A particle in a convex heptagon

The vertices are A(0, 0), B(1, 0), C(9, 3), D(9, 6), E(4, 7), F(1, 4) and G(0, 2). Bound the lowest eigenvalue λ of the continuum −∇² with hard walls.

Bounds are rounded outwards (lower ones down, upper ones up), and mean energies are rounded up. Gaps and errors come from the printed bounds.

Each side has a linear function d that vanishes on it, and a point's distance from it is d/|∇d|.

side | function | length | value at (5, 4) | length/distance
AB | d₁ = y | 1 | 4 | 1/4
BC | d₂ = 8y + 3 − 3x | √73 | 20 | 73/20
CD | d₃ = 9 − x | 3 | 4 | 3/4
DE | d₄ = 39 − x − 5y | √26 | 14 | 13/7
EF | d₅ = x + 3 − y | 3√2 | 4 | 3/2
FG | d₆ = 2x + 2 − y | √5 | 8 | 5/8
GA | d₇ = x | 2 | 5 | 2/5

The area is S = 40, the perimeter P = 26.122, and the last column adds up to Q = 9.0321. As 6d₂ + 5d₄ + 23d₅ = 282, the inradius is R ≤ 282/(6√73 + 5√26 + 23√2) ≤ 2.581. With j = 2.4048255… the first zero of J₀, the classical inequalities for convex regions give:

name | inequality | bound
Hersch | λ ≥ (π/2R)² | 0.3703
Makai | λ ≥ (πP/4S)² | 0.2630
Faber–Krahn | λ ≥ πj²/S | 0.4542
Pólya–Szegő | λ ≤ j²Q/2S | 0.6530
Pólya | λ ≤ (πP/2S)² | 1.053

Next, |∇ψ|² = (1/10)(∂xψ − 3∂yψ)² + (1/10)(3∂xψ + ∂yψ)². The longest chords in these directions are (47/27)×(1, −3) (between E and (155/27, 16/9)) and 3×(3, 1) (between G and (9, 5)). On a chord t×v, the squared derivative along v costs at least π²/t², so λ ≥ π²(729/22090 + 1/90) ≥ 0.4353.

Barta's bound is the infimum of −∇²φ/φ for a positive φ. With φ = d₁^0.3 d₂^0.7 d₃^0.7 d₄^0.7 d₅^0.5 d₆^0.1 d₇^0.8 that ratio is

0.21/d₁² + 15.33/d₂² + 0.21/d₃² + 5.46/d₄² + 0.5/d₅² + 0.45/d₆² + 0.16/d₇² − 3.36/(d₁d₂) + 2.1/(d₁d₄) + 0.3/(d₁d₅) + 0.06/(d₁d₆) − 2.94/(d₂d₃) + 36.26/(d₂d₄) + 7.7/(d₂d₅) + 1.96/(d₂d₆) + 3.36/(d₂d₇) − 0.98/(d₃d₄) + 0.7/(d₃d₅) + 0.28/(d₃d₆) + 1.12/(d₃d₇) − 2.8/(d₄d₅) − 0.42/(d₄d₆) + 1.12/(d₄d₇) − 0.3/(d₅d₆) − 0.8/(d₅d₇) − 0.32/(d₆d₇).

Exact Bernstein coefficients on 15 triangles show it to be at least 0.371. At (4.3, 4.3), where d = (4.3, 24.5, 4.7, 13.2, 3, 6.3, 4.3), it is 0.3728. This bound is below Faber–Krahn's.

Crouzeix–Raviart elements prove λ₂ ≥ 1.03, so Temple's bound is mean − variance/(1.03 − mean). The trial states are d₁d₂d₃d₄d₅d₆d₇ times a polynomial. The mean energy and variance below belong to the polynomial that is best for Temple, and Rayleigh's upper bound has its own.

degree | terms | mean | variance | Temple | Rayleigh | gap/Rayleigh | time
0 | 1 | 0.6788 | 0.09497 | 0.4083 | 0.6788 | 40% | 7 ms
1 | 3 | 0.6719 | 0.0930 | 0.4121 | 0.6277 | 34% | 7 ms
2 | 6 | 0.6827 | 0.07546 | 0.4654 | 0.6042 | 23% | 10 ms
4 | 15 | 0.6735 | 0.05813 | 0.5104 | 0.5904 | 14% | 20 ms
6 | 28 | 0.6654 | 0.0446 | 0.5430 | 0.5865 | 7.4% | 30 ms
8 | 45 | 0.66112 | 0.0385 | 0.5567 | 0.5851 | 4.9% | 40 ms

Lehmann–Goerisch with 901 quintic finite-element functions gives 0.5839360 ≤ λ ≤ 0.5839366. Measured from the latter, Temple's error at degree 8 is about 23 times Rayleigh's. At F, with 161.6°, ψ grows as r^1.11, but these polynomials as r².